Weighted Anderson clusters for a spin-(1, ½, ½, ½) Heisenberg strip with four sites and two squares per cell

Each cell n ∈ ℤ has spins aₙ, bₙ, cₙ and dₙ of lengths 1, ½, ½ and ½ (ħ = 1), and

H = Σₙ [aₙ·bₙ + aₙ·cₙ + dₙ·aₙ₊₁ + aₙ·aₙ₊₁ + bₙ·dₙ + cₙ·bₙ₊₁].

Bound the ground-state energy per cell, e, by sharing each coupling among its copies in a finite cluster, equally and then optimally.

Gaps and percentage ranges come from the printed, rounded bounds, and the ranges are rounded outwards (lower ends down, upper ends up).

If the translates of K add up to H, then e is at least K's lowest level. All bounds are verified and rounded outwards. On the consecutive sites a₁, b₁, c₁, d₁, a₂, b₂ (written a₁…b₂), equal shares give

K = (1/2) (a₁·b₁ + a₂·b₂) + a₁·c₁ + d₁·a₂ + a₁·a₂ + b₁·d₁ + c₁·b₂.

The sectors of K begin at −4.6741 for total spin 0 (6 multiplets), −3.986 for 1 (13), −2.503 for 2 (11), −0.198 for 3 (5) and 3 for 4 (1). So e ≥ −4.675.

On c₁…a₃, equal shares give

K = a₂·b₂ + a₂·c₂ + (1/2) (d₁·a₂ + d₂·a₃) + a₂·a₃ + b₂·d₂ + c₁·b₂.

The sectors of K begin at −4.3733 for total spin ½ (19 multiplets), −3.994 for 3/2 (24), −2.799 for 5/2 (16), −0.420 for 7/2 (6) and 3 for 9/2 (1). So e ≥ −4.374.

The lowest multiplet has ⟨d₁·a₂⟩ = −0.52 and ⟨d₂·a₃⟩ = −0.79. To first order, moving part of a positive coupling to a copy with a higher mean raises the level. Optimizing and rounding gives

K = a₂·b₂ + a₂·c₂ + 0.75 d₁·a₂ + 0.25 d₂·a₃ + a₂·a₃ + b₂·d₂ + c₁·b₂.

The sectors of K begin at −4.3343 for total spin ½, −4.022 for 3/2, −2.950 for 5/2, −0.495 for 7/2 and 3 for 9/2. So e ≥ −4.335. This cluster's −4.333 in the table below uses the shares before rounding.

Matrix-product states of bond dimension χ give e ≤ −3.516 (χ = 2), −3.718 (χ = 4), −3.806 (χ = 8), −3.829 (χ = 16), −3.836 (χ = 32) and −3.837 (χ = 48). For 11 of the 20 clusters tried, picked by their results, the table has the lower bound with equal shares, that level's total spin, and the bound with optimized shares. A gap is the distance to −3.837 as a fraction of |e| ≈ 3.837.

cluster | spins | states | equal shares | total spin | gap | optimized | gap | time
a₁…b₂ | 6 | 144 | −4.675 | 0 | 22% | −4.675 | 22% | 0.03 s
c₁…a₃ | 7 | 288 | −4.374 | ½ | 14% | −4.333 | 13% | 0.05 s
a₁…d₂ | 8 | 576 | −4.418 | 0 | 15% | −4.316 | 12% | 0.1 s
b₁…b₃ | 9 | 1152 | −4.409 | ½ | 15% | −4.269 | 11% | 0.1 s
c₁…c₃ | 9 | 1152 | −4.308 | ½ | 12% | −4.246 | 11% | 0.1 s
d₁…d₃ | 9 | 1152 | −4.308 | ½ | 12% | −4.246 | 11% | 0.1 s
a₁…a₃ | 9 | 1728 | −4.171 | 1 | 8.7% | −4.032 | 5.1% | 0.3 s
a₁…b₃ | 10 | 3456 | −4.179 | ½ | 8.9% | −4.022 | 4.8% | 0.4 s
c₁…a₄ | 11 | 6912 | −4.066 | 1 | 6.0% | −4.000 | 4.2% | 0.8 s
a₁…d₃ | 12 | 13824 | −4.122 | ½ | 7.4% | −3.989 | 4.0% | 2 s
c₁…b₄ | 12 | 13824 | −4.122 | ½ | 7.4% | −3.989 | 4.0% | 2 s

So −3.989 ≤ e ≤ −3.837. The lower bound comes from the row c₁…b₄, whose shares are listed below. Optimized, a₁…a₃ already beats the −4.066 of eleven spins with equal shares. The cluster b₁…b₃, which cuts a₁·b₁, a₁·c₁, a₁·a₂, c₀·b₁ on the left and a₃·c₃, a₃·a₄, b₃·d₃ on the right, leaves an optimized gap of 0.432, which is 2.2 times the 0.195 of a₁…a₃, which cuts d₀·a₁, a₀·a₁, c₀·b₁ on the left and a₃·b₃, a₃·c₃, a₃·a₄, c₂·b₃ on the right.

On c₁…b₄, the rounded shares below, listed from left to right, prove e ≥ −3.989. At the optimum, some state of the lowest level gives all copies of a term one mean. The means are uncertified.

term | copies' means at equal shares | new shares | common mean at the optimum | trial state
aₙ·bₙ | −0.51, −0.54, −0.76 | 0.29, 0.74, −0.03 | −0.607 | −0.612
aₙ·cₙ | −0.80, −0.69 | 0.22, 0.78 | −0.697 | −0.677
dₙ·aₙ₊₁ | −0.79, −0.52, −0.69 | 0.1, 0.86, 0.04 | −0.684 | −0.677
aₙ·aₙ₊₁ | −1.17, −1.33 | 0.53, 0.47 | −1.193 | −1.093
bₙ·dₙ | −0.49, −0.48 | 0.62, 0.38 | −0.403 | −0.389
cₙ·bₙ₊₁ | −0.36, −0.33, −0.43 | 0.36, 0.47, 0.17 | −0.405 | −0.389

The classical energy is −3, so fluctuations deepen it by 27.9 to 33.0%. Linear spin-wave theory gives −3.7745, above [−3.989, −3.837].

With coupling J on cₙ·bₙ₊₁, the cluster c₁…a₃ has these rounded best shares. The upper bounds use χ ≤ 16.

J | equal-share bound | shares of dₙ·aₙ₊₁ | e ≥ | e ≤
0.25 | −4.060 | 0.75, 0.25 | −4.037 | −3.589
0.5 | −4.150 | 0.75, 0.25 | −4.121 | −3.657
1.5 | −4.644 | 1, 0 | −4.595 | −4.042
2 | −4.944 | 1, 0 | −4.885 | −4.289